Young-diagram inequalities for an SU(4) strip with two sites, one triangle and two pentagons per cell

For each n ∈ ℤ, the sites aₙ and bₙ have four states (colours), P swaps two sites, and

H = Σₙ [P(aₙ, bₙ) + 2 P(aₙ, bₙ₊₁) + P(aₙ, aₙ₊₂) + P(bₙ, aₙ₊₂)].

Bound the ground-state energy per cell, e, in exact rationals.

Bounds are rounded outwards (lower ones down, upper ones up), but values after ≈ are rounded to the nearest. The gap and percentages come from the printed bounds.

Averaged over n, let x = ⟨P(aₙ, bₙ)⟩, y = ⟨P(aₙ, bₙ₊₁)⟩, z = ⟨P(aₙ, aₙ₊₂)⟩ and u = ⟨P(bₙ, aₙ₊₂)⟩, so that e = x + 2y + z + u. A block here is two groups of sites, with one coupling inside each and one between them. The sum P(A) of all swaps in a group equals Σ(column − row) over the boxes of its Young diagram, which has at most four rows and is written by row lengths. The swaps across are P(A; B) = P(A ∪ B) − P(A) − P(B), and α⊗β → γ gives the diagrams of A, B and A ∪ B. A block's lowest level is a linear inequality on the means, and a linear program combines these.

Single bonds give x ≥ −1, y ≥ −1, z ≥ −1 and u ≥ −1, so e ≥ −1 − 2 − 1 − 1 = −5. Such blocks of three or four gain nothing in x, y, z and u alone.

Blocks of five sites:
- P(a₁, b₁, b₃, b₄; a₃) is least for [211]⊗[1] → [2111], at −5 + 2 = −3, so x + y + z + u ≥ −3 (the last optimum had −4).
Then e = (x + y + z + u) + y ≥ −3 − 1 = −4. An optimal point is x = −1, y = −1, z = −1/2, u = −1/2.

Blocks of up to six sites:
- P(a₁, b₁, b₃, b₄, a₅; a₃) is least for [221]⊗[1] → [2211], at −5 + 2 = −3, tied with [311]⊗[1] → [3111], so x + y + 2z + u ≥ −3 (was −7/2).
- 2P(a₁, a₃; b₁) − P(a₁, a₃) is least for [11]⊗[1] → [111], at 2(−3 + 1) − (−1) = −3, tied with [2]⊗[1] → [21], so 2x − z + 2u ≥ −3.
Then e = (3/5)(x + y + 2z + u) + (1/5)(2x − z + 2u) + (7/5)y ≥ −9/5 − 3/5 − 7/5 = −19/5 = −3.8. An optimal point is x = −3/5, y = −1, z = −1/5, u = −1.

Bring in the uncoupled p = ⟨P(aₙ, aₙ₊₁)⟩ and q = ⟨P(aₙ, aₙ₊₃)⟩, which must cancel in the end:
- 3P(a₁, a₂, a₄; b₂) − P(a₁, a₂, a₄) is least for [111]⊗[1] → [1111], at 3(−6 + 3) − (−3) = −6, tied with [21]⊗[1] → [211] and [3]⊗[1] → [31], so 3x + 3y − z + 3u − p − q ≥ −6.
- 2P(a₁, b₂, a₅; a₂, a₄) − P(a₂, a₄) is least for [111]⊗[2] → [2111], at 2(−5 + 3 − 1) − 1 = −7, tied with [21]⊗[11] → [2111] and [21]⊗[2] → [221], so 2x − z + 2u + 4p + 4q ≥ −7.
Then e = (19/33)(x + y + 2z + u) + (4/33)(3x + 3y − z + 3u − p − q) + (1/33)(2x − z + 2u + 4p + 4q) + (35/33)y ≥ −19/11 − 8/11 − 7/33 − 35/33 = −41/11 ≈ −3.7273. An optimal point is x = −1/2, y = −1, z = −3/11, u = −21/22, p = −2/11, q = −10/11.

Bring in the uncoupled r = ⟨P(bₙ, bₙ₊₁)⟩ and t = ⟨P(bₙ, bₙ₊₃)⟩, which must cancel in the end:
- 2P(b₁, b₂; a₁) − P(b₁, b₂) is least for [11]⊗[1] → [111], at 2(−3 + 1) − (−1) = −3, tied with [2]⊗[1] → [21], so 2x + 2y − r ≥ −3.
- P(a₁, b₂, a₃, b₄; b₁, a₄) is least for [211]⊗[2] → [2211], at −5 + 2 − 1 = −4, tied with [22]⊗[11] → [2211], [22]⊗[2] → [222] and [31]⊗[11] → [3111], so 2x + 2u + p + q + r + t ≥ −4.
- 2P(b₁, b₄; a₃) − P(b₁, b₄) is least for [11]⊗[1] → [111], at 2(−3 + 1) − (−1) = −3, tied with [2]⊗[1] → [21], so 2y + 2u − t ≥ −3.
Then e = (8/15)(x + y + 2z + u) + (1/15)(3x + 3y − z + 3u − p − q) + (1/15)(2x + 2y − r) + (1/15)(2x + 2u + p + q + r + t) + y + (1/15)(2y + 2u − t) ≥ −8/5 − 2/5 − 1/5 − 4/15 − 1 − 1/5 = −11/3 ≈ −3.6667. An optimal point is x = −3/5, y = −1, z = −1/3, u = −11/15, p = −1/5, q = −7/15, r = −1/5, t = −7/15.

All two-group blocks of up to six among nine consecutive sites (ordered a₁, b₁, a₂, …), with 16 unknowns, give e ≥ −572/159 ≈ −3.5975 from 12 inequalities, a separate certificate that is not printed. The uncoupled p, q, r and t were picked with hindsight, by trying subsets of the means in this program's certificate.

From above, take products of antisymmetrized blocks. A swap is −1 inside one, and between blocks its mean is the chance of equal colours. Periods of 1, 2, 3 and 4 cells were searched.
- Single sites, repeated every three cells: give colour 1 to a₁, b₃, colour 2 to b₁, a₂ and colour 3 to b₂, a₃. Then x = 0, y = 0, z = 0 and u = 0, so e ≤ 0.
- Pairs, repeated every two cells: antisymmetrize a₁b₂ in colours {1, 2} and a₂b₃ in colours {3, 4}. Then x = 0, y = −1, z = 1/2 and u = 0, so e ≤ −3/2 = −1.5.
- Up to four sites, repeated every two cells: antisymmetrize a₁a₂b₂b₃ in a singlet. Then x = (1/4 − 1)/2 = −3/8, y = −1, z = 1/4 and u = 1/4, so e ≤ −15/8 = −1.875.

Numerically, weighted clusters of 8 sites certify e ≥ −3.403 (1 s), and a matrix-product state of bond dimension 32 certifies e ≤ −2.292 (21 s). The gap between the rational bounds −572/159 (from all two-group blocks) and −15/8 is 1.72, about 49% of the best upper bound's depth below the infinite-temperature energy of 1.25.

The matrix-product state has x = −0.702, y = −0.708, z = −0.012, u = −0.162, p = −0.152, q = 0.148, r = −0.262 and t = 0.136 (uncertified).

With coupling J on the x, z and u bonds, e = Jx + 2y + Jz + Ju. Keep to coupled pairs. Other blocks then matter too:
- P(a₁, b₁, b₃, a₅; a₃) is least for [211]⊗[1] → [2111], at −5 + 2 = −3, so x + 2z + u ≥ −3.

J | optimal x, y, z, u | e ≥
0 to 10/3 | −3/5, −1, −1/5, −1 | −2 − (9/5)J
10/3 to 8 | −4/5, 0, −3/5, −1 | −(12/5)J